Quantum free energy of a well with threefold symmetry at T = 1

With ħ and Boltzmann's constant 1, H = (p_x² + p_y²)/2 + V on the whole plane, and V = (1/4)(x² − y² + x)² + (1/4)(2xy − y)² + (1/8)(x² + y²)². Bound F = −T ln Z, where Z = tr e^(−H/T).

Bounds are rounded outwards (lower ones down, upper ones up), and the gaps between them come from the printed numbers, unless stated otherwise.

Expanded, V = (3/8)x⁴ + (3/4)x²y² + (3/8)y⁴ + (1/2)x³ − (3/2)xy² + (1/4)x² + (1/4)y².

Take a Gaussian state centred at 0 with covariances [2/5, 0; 0, 2/5] in position and [4/3, 0; 0, 4/3] in momentum. By Wick, ⟨x⁴⟩ = 12/25, ⟨x²y²⟩ = 4/25, ⟨y⁴⟩ = 12/25, ⟨x³⟩ = 0, ⟨xy²⟩ = 0, ⟨x²⟩ = 2/5 and ⟨y²⟩ = 2/5, so ⟨H⟩ = 4/3 + 9/50 + 3/25 + 9/50 + 1/10 + 1/10 = 151/75. The covariances' product has eigenvalues (n + ½)² = 8/15, 8/15, and those Bose occupations give the entropy S = Σ[(n + 1)ln(n + 1) − n ln n] ≈ 1.1863. Any state has ⟨H⟩ − TS ≥ F (Gibbs–Bogoliubov), so F ≤ 0.8271.

Oscillator states |n,m⟩ of frequencies 5/3 and 5/3 have ⟨H⟩ = (81/400)n² + (27/100)nm + (81/400)m² + (317/240)n + (317/240)m + 94/75, whose lowest values are 1.253, 2.777, 2.777, 4.570, 4.705, 4.705. By Peierls's inequality their Boltzmann factors sum to at most Z, so all those with n, m ≤ 17 together give F ≤ 0.8143.

From below, V = (1/2)x² + (1/2)y² − 1/2 + P with P = (1/4)(x² − y² + x)² + (1/4)(2xy − y)² + (1/8)(x² + y² − 2)² ≥ 0. Dropping P lowers every level, and leaves a harmonic well with floor −1/2 and ω² = 1, 1. The floor plus Σ T ln(2 sinh(ω/2T)), about −0.5000 + 0.0413 + 0.0413, gives F ≥ −0.4174.

Golden–Thompson, tr e^(A+B) ≤ tr e^A e^B, puts F above its classical value: Z ≤ (T/2π) ∫e^(−V/T). The first factor is 0.15915, and interval arithmetic puts the integral at most 4.1715, so F ≥ 0.4096.

Jensen's inequality for paths about their centroid (Feynman–Hibbs) smears V with variance 1/(12T) = 1/12 into (3/8)x⁴ + (3/4)x²y² + (3/8)y⁴ + (1/2)x³ − (3/2)xy² + (1/2)x² + (1/2)y² + 1/16. The same formula then bounds Z from below, with an integral of at least 3.1262, so F ≤ 0.6981.

Another split, picked for its gap in a larger basis, is V = (5/2)x² + (5/2)y² − 25/2 + P with P = (1/4)(x² − y² + x)² + (1/4)(2xy − y)² + (1/8)(x² + y² − 10)². Now keep P, and let Π project on the harmonic well's states of few quanta. The levels of ΠHΠ bound F from above. Replacing P by the smaller PΠ(ΠPΠ)⁻¹ΠP (Bazley–Fox) bounds it from below, and changes only finitely many harmonic levels, so the rest sum exactly. Gaps are relative to the estimated mean energy above V's minimum, Δ ≈ 1.97.
quanta | states | F ≥ | F ≤ | gap/Δ | time
1 | 3 | −7.055 | 1.020 | 410% | <0.01 s
2 | 6 | −5.118 | 0.839 | 302% | <0.01 s
4 | 15 | −1.269 | 0.708 | 100% | <0.01 s
6 | 28 | 0.579 | 0.687 | 5.5% | <0.01 s
8 | 45 | 0.6807 | 0.6838 | 0.16% | <0.01 s
12 | 91 | 0.683377 | 0.683392 | 0.00076% | 0.02 s
16 | 153 | 0.6833850 | 0.6833853 | 1.5×10⁻⁵% | 0.05 s
With 28 states the first levels lie in [1.1992, 1.1997], [2.56, 2.58], [2.56, 2.58], [4.15, 4.19], [4.31, 4.37], [4.31, 4.37]. With the first split, 45 states would leave an unrounded gap of 1.8% of Δ. That split's harmonic bound beats the first row's lower bound.

These are the bounds on F over a range of temperatures, with each simple method's parameters chosen anew.
T | harmonic: F ≥ | classical: F ≥ | 153 states | Gaussian: F ≤ | Peierls: F ≤ | Hibbs: F ≤
2 | −3.025 | −1.315 | [−1.127, −1.125] | −0.841 | −0.884 | −1.122
1 | −0.418 | 0.409 | [0.683, 0.684] | 0.828 | 0.815 | 0.699
1/2 | 0.390 | 0.745 | [1.135, 1.136] | 1.206 | 1.207 | 1.194
1/4 | 0.574 | 0.647 | [1.197, 1.198] | 1.250 | 1.250 | 1.440